Temple's bound as a function of the coupling for a hindered plane rotor

(a) A plane rotor has H = −d²/dθ² + V with V = gP and P = −cos θ − cos 2θ, on 2π-periodic functions and in units of its rotational constant. E₀ is its lowest energy. Enclose E₀ by explicit functions of a small g ≥ 0.
(b) As in (a), with P = −cos θ − 2 cos 2θ.
(c) As in (a), with P = −cos θ − 4 cos 2θ.

Bounds are rounded outwards (lower ones down, upper ones up). Percentage gaps come from the rounded numbers as printed.

(a) The ground state has no node, so work among states even in θ. Put c = cos θ ∈ [−1, 1].

At g = 0, φ = 1 has energy 0 and the next level is 1. As
  P + 2 = −2c² − c + 3 = (1 − c)(2c + 3) ≥ 0
the next level stays at or above 1 − 2g. Averaging over the normalized measure, ⟨cⁿ⁺²⟩/⟨cⁿ⟩ = (n + 1)/(n + 2) and odd moments vanish, so ⟨c²⟩ = 1/2, ⟨c⁴⟩ = 3/8, ⟨c⁶⟩ = 5/16 and ⟨c⁸⟩ = 35/128. Then
  ⟨P⟩ = ⟨−2c² − c + 1⟩ = −1 + 1 = 0
  ⟨P²⟩ = ⟨4c⁴ + 4c³ − 3c² − 2c + 1⟩ = 3/2 − 3/2 + 1 = 1
so for g < 1/2, Temple's inequality puts E₀ between η = 0 and η − g²/(1 − 2g).

The state ψ = (1 + gh)φ with h = c²/2 + c − 1/4 has ⟨h⟩ = 0 and cancels the first order, leaving (H − η)ψ = g²Rφ with R = Ph = −c⁴ − 5c³/2 + 5c/4 − 1/4. Here
  ⟨h²⟩ = ⟨c⁴/4 + c³ + 3c²/4 − c/2 + 1/16⟩ = 3/32 + 3/8 + 1/16 = 17/32
  ⟨R⟩ = ⟨−c⁴ − 5c³/2 + 5c/4 − 1/4⟩ = −3/8 − 1/4 = −5/8
  ⟨hR⟩ = ⟨−c⁶/2 − 9c⁵/4 − 9c⁴/4 + 5c³/4 + 9c²/8 − 9c/16 + 1/16⟩ = −5/32 − 27/32 + 9/16 + 1/16 = −3/8
  ⟨R²⟩ = ⟨c⁸ + 5c⁷ + 25c⁶/4 − 5c⁵/2 − 23c⁴/4 + 5c³/4 + 25c²/16 − 5c/8 + 1/16⟩ = 35/128 + 125/64 − 69/32 + 25/32 + 1/16 = 117/128
So the squared norm is N = 1 + 17g²/32, and the form of H − η is q = −5g²/8 − 3g³/8. With Δ = 1 − 2g, Temple's inequality reads (Δq − g⁴⟨R²⟩)/(ΔN − q) ≤ E₀ − η ≤ q/N while ΔN > q, that is
  (−5g²/8 + 7g³/8 − 21g⁴/128)/(1 − 2g + 37g²/32 − 11g³/16) ≤ E₀ − η ≤ (−5g²/8 − 3g³/8)/(1 + 17g²/32)
Both sides start with the second-order term −5g²/8.

At three couplings, the last bounds on E₀ and their gap as a share of the second-order term are
g | lower | upper | numerical (uncertified) | size of that term | gap
1/20 | −0.0016108 | −0.0016072 | −0.0016087 | 0.00156 | 0.23%
1/8 | −0.010561 | −0.010411 | −0.010463 | 0.00977 | 1.5%
1/4 | −0.04636 | −0.04347 | −0.04412 | 0.0391 | 7.4%

(b) At g = 0, φ = 1 has energy 0 and the next level is 1. As
  P + 3 = −4c² − c + 5 = (1 − c)(4c + 5) ≥ 0
the next level stays at or above 1 − 3g. Averaging over the normalized measure, ⟨cⁿ⁺²⟩/⟨cⁿ⟩ = (n + 1)/(n + 2) and odd moments vanish, so ⟨c²⟩ = 1/2, ⟨c⁴⟩ = 3/8, ⟨c⁶⟩ = 5/16 and ⟨c⁸⟩ = 35/128. Then
  ⟨P⟩ = ⟨−4c² − c + 2⟩ = −2 + 2 = 0
  ⟨P²⟩ = ⟨16c⁴ + 8c³ − 15c² − 4c + 4⟩ = 6 − 15/2 + 4 = 5/2
so for g < 1/3, Temple's inequality puts E₀ between η = 0 and η − (5/2)g²/(1 − 3g).

The state ψ = (1 + gh)φ with h = c² + c − 1/2 has ⟨h⟩ = 0 and cancels the first order, leaving (H − η)ψ = g²Rφ with R = Ph = −4c⁴ − 5c³ + 3c² + 5c/2 − 1. Here
  ⟨h²⟩ = ⟨c⁴ + 2c³ − c + 1/4⟩ = 3/8 + 1/4 = 5/8
  ⟨R⟩ = ⟨−4c⁴ − 5c³ + 3c² + 5c/2 − 1⟩ = −3/2 + 3/2 − 1 = −1
  ⟨hR⟩ = ⟨−4c⁶ − 9c⁵ + 8c³ − 9c/4 + 1/2⟩ = −5/4 + 1/2 = −3/4
  ⟨R²⟩ = ⟨16c⁸ + 40c⁷ + c⁶ − 50c⁵ − 8c⁴ + 25c³ + c²/4 − 5c + 1⟩ = 35/8 + 5/16 − 3 + 1/8 + 1 = 45/16
So the squared norm is N = 1 + 5g²/8, and the form of H − η is q = −g² − 3g³/4. With Δ = 1 − 3g, Temple's inequality reads (Δq − g⁴⟨R²⟩)/(ΔN − q) ≤ E₀ − η ≤ q/N while ΔN > q, that is
  (−g² + 9g³/4 − 9g⁴/16)/(1 − 3g + 13g²/8 − 9g³/8) ≤ E₀ − η ≤ (−g² − 3g³/4)/(1 + 5g²/8)
Both sides start with the second-order term −g².

At three couplings, the last bounds on E₀ and their gap as a share of the second-order term are
g | lower | upper | numerical (uncertified) | size of that term | gap
1/31 | −0.0010672 | −0.0010650 | −0.0010660 | 0.00104 | 0.21%
1/12 | −0.007454 | −0.007346 | −0.007389 | 0.00694 | 1.6%
1/6 | −0.03296 | −0.03071 | −0.03133 | 0.0278 | 8.1%

(c) At g = 0, φ = 1 has energy 0 and the next level is 1. As
  P + 5 = −8c² − c + 9 = (1 − c)(8c + 9) ≥ 0
the next level stays at or above 1 − 5g. Averaging over the normalized measure, ⟨cⁿ⁺²⟩/⟨cⁿ⟩ = (n + 1)/(n + 2) and odd moments vanish, so ⟨c²⟩ = 1/2, ⟨c⁴⟩ = 3/8, ⟨c⁶⟩ = 5/16 and ⟨c⁸⟩ = 35/128. Then
  ⟨P⟩ = ⟨−8c² − c + 4⟩ = −4 + 4 = 0
  ⟨P²⟩ = ⟨64c⁴ + 16c³ − 63c² − 8c + 16⟩ = 24 − 63/2 + 16 = 17/2
so for g < 1/5, Temple's inequality puts E₀ between η = 0 and η − (17/2)g²/(1 − 5g).

The state ψ = (1 + gh)φ with h = 2c² + c − 1 has ⟨h⟩ = 0 and cancels the first order, leaving (H − η)ψ = g²Rφ with R = Ph = −16c⁴ − 10c³ + 15c² + 5c − 4. Here
  ⟨h²⟩ = ⟨4c⁴ + 4c³ − 3c² − 2c + 1⟩ = 3/2 − 3/2 + 1 = 1
  ⟨R⟩ = ⟨−16c⁴ − 10c³ + 15c² + 5c − 4⟩ = −6 + 15/2 − 4 = −5/2
  ⟨hR⟩ = ⟨−32c⁶ − 36c⁵ + 36c⁴ + 35c³ − 18c² − 9c + 4⟩ = −10 + 27/2 − 9 + 4 = −3/2
  ⟨R²⟩ = ⟨256c⁸ + 320c⁷ − 380c⁶ − 460c⁵ + 253c⁴ + 230c³ − 95c² − 40c + 16⟩ = 70 − 475/4 + 759/8 − 95/2 + 16 = 117/8
So the squared norm is N = 1 + g², and the form of H − η is q = −5g²/2 − 3g³/2. With Δ = 1 − 5g, Temple's inequality reads (Δq − g⁴⟨R²⟩)/(ΔN − q) ≤ E₀ − η ≤ q/N while ΔN > q, that is
  (−5g²/2 + 11g³ − 57g⁴/8)/(1 − 5g + 7g²/2 − 7g³/2) ≤ E₀ − η ≤ (−5g²/2 − 3g³/2)/(1 + g²)
Both sides start with the second-order term −5g²/2.

At three couplings, the last bounds on E₀ and their gap as a share of the second-order term are
g | lower | upper | numerical (uncertified) | size of that term | gap
1/51 | −0.0009735 | −0.0009721 | −0.0009726 | 0.000961 | 0.15%
1/20 | −0.006488 | −0.006421 | −0.006444 | 0.00625 | 1.1%
1/10 | −0.02769 | −0.02623 | −0.02660 | 0.0250 | 5.8%